Ising model on the compressed body-centred tetragonal lattice: how to share the energy among clusters

The infinite compressed body-centred tetragonal lattice consists of the integer points (x, y, z) with all three coordinates even or all odd, with metric R² = 2x² + 2y² + z². Each site has a spin σ = ±1, and H = Σ J σᵢσⱼ − Σ h σᵢ, counting each pair once, with couplings labelled by symmetry class.

class | R² | example | pairs per site
1 | 4 | (0,0,0) to (0,0,2) | 1
2 | 5 | (0,0,0) to (1,1,1) | 4
3 | 8 | (0,0,0) to (2,0,0) | 2

Bound the ground-state energy per site, E₀, for (J₁, J₂, J₃, h) = (3, 1, 1, 8), (6, −1, −1, 2) and (8, 7, 2, 56).

With spatial averages M = ⟨σ⟩ and C = ⟨σᵢσⱼ⟩, the energy per site is E = J₁C₁ + 4J₂C₂ + 2J₃C₃ − hM. If a cluster's energy ε averages to E over its symmetry images, then E₀ ≥ min ε. Equal shares divide each coefficient by the number of such terms in the cluster. Optimized shares, from a linear program, move weight between terms that are congruent under the lattice's symmetries. Consistent marginals also allow differences of congruent products that are not in H, which average to zero too. Every bound is checked exactly on all states. The clusters need not be nested, and a site's letter also stands for its value.

sites | cluster | terms in M, C₁, C₂, C₃ | states up to symmetry
6 | a (1,1,−1), b (0,0,0), c (2,0,0), d (0,2,0), e (2,2,0), f (1,1,1) | 6, 1, 8, 4 | 18
9 | a (0,0,0), b (2,0,0), c (0,2,0), d (2,2,0), e (1,1,1), f (0,0,2), g (2,0,2), k (0,2,2), l (2,2,2) | 9, 4, 8, 8 | 68
11 | a (1,1,−1), b (0,0,0), c (2,0,0), d (0,2,0), e (2,2,0), f (1,1,1), g (0,0,2), k (2,0,2), l (0,2,2), m (2,2,2), o (1,1,3) | 11, 6, 16, 8 | 246
13 | a (0,0,0), b (2,0,0), c (0,2,0), d (2,2,0), e (1,−1,1), f (−1,1,1), g (1,1,1), k (3,1,1), l (1,3,1), m (0,0,2), o (2,0,2), p (0,2,2), r (2,2,2) | 13, 4, 24, 12 | 708

The 6-site cluster can be checked by hand. The table below lists its states up to symmetry, with their sums of the terms in M, C₁, C₂, C₃, and their energies.
For (3, 1, 1, 8), equal shares for (M, C₁, C₂, C₃) are (−4/3, 3, 1/2, 1/2), which gives ε₁ ≥ −19/3. Adding −(2/3)(a + f) + (1/3)(b + c + d + e), which averages to 0, gives ε₁′ ≥ −5.
For (6, −1, −1, 2), equal shares are (−1/3, 6, −1/2, −1/2), which gives ε₂ ≥ −28/3. Adding −(2/3)(a + f) + (1/3)(b + c + d + e), which averages to 0, gives ε₂′ ≥ −8.
For (8, 7, 2, 56), equal shares are (−28/3, 8, 7/2, 1), which gives ε₃ ≥ −124/3. Adding −(20/3)(a + f) + (10/3)(b + c + d + e), which averages to 0, gives ε₃′ ≥ −28.

abcdef | sums of its terms | 6ε₁ | ε₁′ | 6ε₂ | ε₂′ | 6ε₃ | ε₃′
++++++ | 6, 1, 8, 4 | 6 | 1 | −12 | −2 | −96 | −16
+++++− | 4, −1, 0, 4 | −38 | −5 | −56 | −8 | −248 | −28
++++−+ | 4, 1, 4, 0 | −2 | −1 | 16 | 2 | −92 | −22
++++−− | 2, −1, 0, 0 | −34 | −5 | −40 | −6 | −160 | −20
+++−−+ | 2, 1, 0, 0 | 2 | −1 | 32 | 4 | −64 | −24
+++−−− | 0, −1, 0, 0 | −18 | −3 | −36 | −6 | −48 | −8
++−−++ | 2, 1, 0, −4 | −10 | −3 | 44 | 6 | −88 | −28
++−−+− | 0, −1, 0, −4 | −30 | −5 | −24 | −4 | −72 | −12
++−−−+ | 0, 1, −4, 0 | 6 | −1 | 48 | 6 | −36 | −26
++−−−− | −2, −1, 0, 0 | −2 | −1 | −32 | −6 | 64 | 4
+−−−−+ | −2, 1, −8, 4 | 22 | 1 | 52 | 6 | 16 | −24
+−−−−− | −4, −1, 0, 4 | 26 | 3 | −40 | −8 | 200 | 20
−++++− | 2, 1, −8, 4 | −10 | 1 | 44 | 10 | −208 | −8
−+++−− | 0, 1, −4, 0 | 6 | 3 | 48 | 10 | −36 | 14
−++−−− | −2, 1, 0, 0 | 34 | 7 | 40 | 8 | 160 | 40
−+−−+− | −2, 1, 0, −4 | 22 | 5 | 52 | 10 | 136 | 36
−+−−−− | −4, 1, 4, 0 | 62 | 11 | 32 | 6 | 356 | 66
−−−−−− | −6, 1, 8, 4 | 102 | 17 | 12 | 2 | 576 | 96

For (3, 1, 1, 8), take σ = −1 only where x + y + z ≡ 0, 1 mod 4 (4-site cell). Its moments (M, C₁, C₂, C₃) are (0, −1, 0, −1), so E₀ ≤ −5. The table gives a lowest state of each cluster under equal shares, and its lower bounds. Gaps, in brackets, are relative to the ordering energy (a uniformly random configuration’s energy minus this one’s), 5. Consistent marginals gain nothing over optimized shares on these clusters.

sites | lowest state | equal | optimized
6 | +++++− | −19/3 (27%) | −5
9 | +−−++−++− | −53/9 (18%) | −17/3 (13%)
11 | ++−−+−−++−+ | −63/11 (15%) | −5
13 | +−−+++−++−++− | −89/13 (37%) | −5

So E₀ = −5. On 6 sites equal shares pick +++++−, which, averaged over the cluster's symmetries, gives ⟨b⟩ = 1 but ⟨a⟩ = 0, although these are congruent.

For (6, −1, −1, 2), take σ = −1 only where z ≡ 0, 1 mod 4 (4-site cell). Its moments are (0, −1, 0, 1), so E₀ ≤ −8. Gaps, in brackets, are relative to the ordering energy, 8. Consistent marginals gain nothing over optimized shares on these clusters.

sites | lowest state | equal | optimized
6 | +++++− | −28/3 (17%) | −8
9 | +++++−−−− | −74/9 (2.8%) | −8
11 | ++++++−−−−− | −90/11 (2.3%) | −8
13 | +++++++++−−−− | −114/13 (9.6%) | −8

So E₀ = −8.

For (8, 7, 2, 56), take σ = −1 only where x + y + z ≡ 0 mod 4 (4-site cell). Its moments are (1/2, 0, 0, 0), so E₀ ≤ −28. Gaps, in brackets, are relative to the ordering energy, 28. Consistent marginals gain nothing over optimized shares on these clusters.

sites | lowest state | equal | optimized
6 | +++++− | −124/3 (48%) | −28
9 | ++++−++++ | −536/9 (113%) | −32 (14%)
11 | −++++−++++− | −456/11 (48%) | −28
13 | +−−++++++−++− | −1204/39 (10%) | −28

So E₀ = −28.

The linear programs for the two largest clusters took 0.1 s on 11 sites and 0.3 s on 13 sites.